Lowest level of a polyomino of 16 squares with repulsive walls

· A B C ·
D E F G ·
H I J K L
M N O P ·

In the union of these 16 unit squares, a particle has the energy ∫|∇ψ|² + ∮αψ², so that ∂ψ/∂n + αψ = 0 on the boundary. Here α = 2 on every wall. Bound the lowest eigenvalue λ, in the continuum. How does λ respond to a change of one wall?

Bounds are rounded outwards (lower ones down, upper ones up). Gaps come from the printed bounds.

A constant ψ gives λ ≤ (2×18)/16 = 9/4. Along a straight run of squares, the energy per unit probability is at least the lowest level of an interval with the same length and end coefficients.

direction | runs | length | α at the ends | level ≥
along x | ABC | 3 | 2, 2 | 0.6319
along x | DEFG, MNOP | 4 | 2, 2 | 0.3997
along x | HIJKL | 5 | 2, 2 | 0.2761
along y | AEIN, BFJO, CGKP | 4 | 2, 2 | 0.3997
along y | DHM | 3 | 2, 2 | 0.6319
along y | L | 1 | 2, 2 | 2.9606

No square's two runs are cheaper than I's, so slicing gives λ ≥ 0.6758.

From above, try a piecewise bilinear ψ with these corner values:

 ·  2  5  5  2  ·
 2  7 14 13  5  ·
 5 14 19 16  6  1
 5 13 16 13  5  1
 2  5  6  5  2  ·

Summed over A to P, ∫|∇ψ|² = (460 + 436 + 388 + 460 + 436 + 124 + 514 + 436 + 124 + 108 + 514 + 124 + 388 + 514 + 514 + 388)/6 = 988 and ∫ψ² = (1990 + 3298 + 1594 + 1990 + 6778 + 8710 + 3856 + 3298 + 8710 + 9270 + 3856 + 442 + 1594 + 3856 + 3856 + 1594)/36 = 1797. The integral of ψ² is 946/3 where α = 2. So λ ≤ 4856/5391 ≤ 0.9008.

Hersch's method gives each shared edge its own number p, and adds p∫ψ² over that edge to the energy on one side and −p∫ψ² on the other, which changes nothing in total. Each square then separates into intervals with these Robin coefficients at their ends (α at walls), and λ is at least the lowest square's level. The table gives each interval's two coefficients and its ground state, with rounded constants and coordinates measured within the square, and adds up the exact levels, each rounded down.

square | x ends: ground state | y ends: ground state | level ≥
A | (2, −0.168): sin(0.952x + 0.44) | (−0.693, 2): sinh(0.235(1−y) + 0.12) | 0.9060 − 0.0551 = 0.8509
B | (0.168, 0.407): cos(0.733x − 0.23) | (−0.509, 2): sin(0.560(1−y) + 0.27) | 0.5366 + 0.3137 = 0.8503
C | (−0.407, 2): sin(0.709(1−x) + 0.34) | (−0.491, 2): sin(0.590(1−y) + 0.29) | 0.5026 + 0.3478 = 0.8504
D | (2, −0.698): sinh(0.256x + 0.13) | (−0.161, 2): sin(0.958(1−y) + 0.45) | −0.0657 + 0.9171 = 0.8514
E | (0.698, −0.113): cos(0.649x − 0.82) | (−0.105, 0.693): cos(0.655y + 0.16) | 0.4215 + 0.4287 = 0.8502
F | (0.113, 0.397): cos(0.687x − 0.16) | (−0.047, 0.509): cos(0.615y + 0.076) | 0.4719 + 0.3782 = 0.8501
G | (−0.397, 2): sin(0.722(1−x) + 0.35) | (−0.077, 0.491): cos(0.574y + 0.13) | 0.5206 + 0.3296 = 0.8502
H | (2, −0.507): sin(0.563x + 0.27) | (0.411, 0.161): cos(0.730y − 0.51) | 0.3175 + 0.5327 = 0.8502
I | (0.507, −0.057): cos(0.604x − 0.70) | (0.424, 0.105): cos(0.696y − 0.55) | 0.3649 + 0.4850 = 0.8499
J | (0.057, 0.407): cos(0.648x − 0.088) | (0.433, 0.047): cos(0.655y − 0.58) | 0.4202 + 0.4295 = 0.8497
K | (−0.407, 1.478): sin(0.586(1−x) + 0.38) | (0.491, 0.077): cos(0.712y − 0.60) | 0.3438 + 0.5065 = 0.8503
L | (−1.478, 2): sinh(1.45(1−x) + 0.92) | (2, 2): cos(1.72y − 0.86) | −2.1100 + 2.9606 = 0.8506
M | (2, −0.487): sin(0.596x + 0.29) | (2, −0.411): sin(0.704y + 0.34) | 0.3553 + 0.4954 = 0.8507
N | (0.487, −0.034): cos(0.615x − 0.67) | (2, −0.424): sin(0.687y + 0.33) | 0.3778 + 0.4719 = 0.8497
O | (0.034, 0.407): cos(0.629x − 0.054) | (2, −0.433): sin(0.675y + 0.33) | 0.3951 + 0.4555 = 0.8506
P | (−0.407, 2): sin(0.709(1−x) + 0.34) | (2, −0.491): sin(0.590y + 0.29) | 0.5026 + 0.3478 = 0.8504

Hence λ ≥ 0.8497, set by J and N. Subdividing tightens this. Each row below uses the optimal p on its grid for the lower bound, and Rayleigh–Ritz with piecewise biquadratic functions for the upper one. Graded parts grow as 1:3:5:… from both ends.

parts per side | numbers p | functions | lower | upper | gap/upper | time
1 | 23 | 83 | 0.8502 | 0.8548 | 0.54% | 6 ms
2 equal | 110 | 293 | 0.8522 | 0.8542 | 0.23% | 10 ms
4 graded | 476 | 1097 | 0.85345 | 0.85400 | 0.064% | 30 ms
8 graded | 1976 | 4241 | 0.85382 | 0.85397 | 0.018% | 0.1 s
16 graded | 8048 | 16673 | 0.853928 | 0.853966 | 0.0044% | 0.6 s

With a single wall changed, the same two methods give these enclosures of λ, for seven of the ten walls.

wall | α | lower | upper
top of L | 2 → 0 | 0.8358 | 0.8360
right of P | 2 → 0 | 0.8210 | 0.8213
left of A | 2 → 0 | 0.8080 | 0.8083
right of CG | 2 → 0 | 0.7200 | 0.7204
top of ABC | 2 → 0 | 0.6584 | 0.6586
left of DHM | 2 → 0 | 0.6596 | 0.6598
bottom of MNOP | 2 → 0 | 0.5410 | 0.5411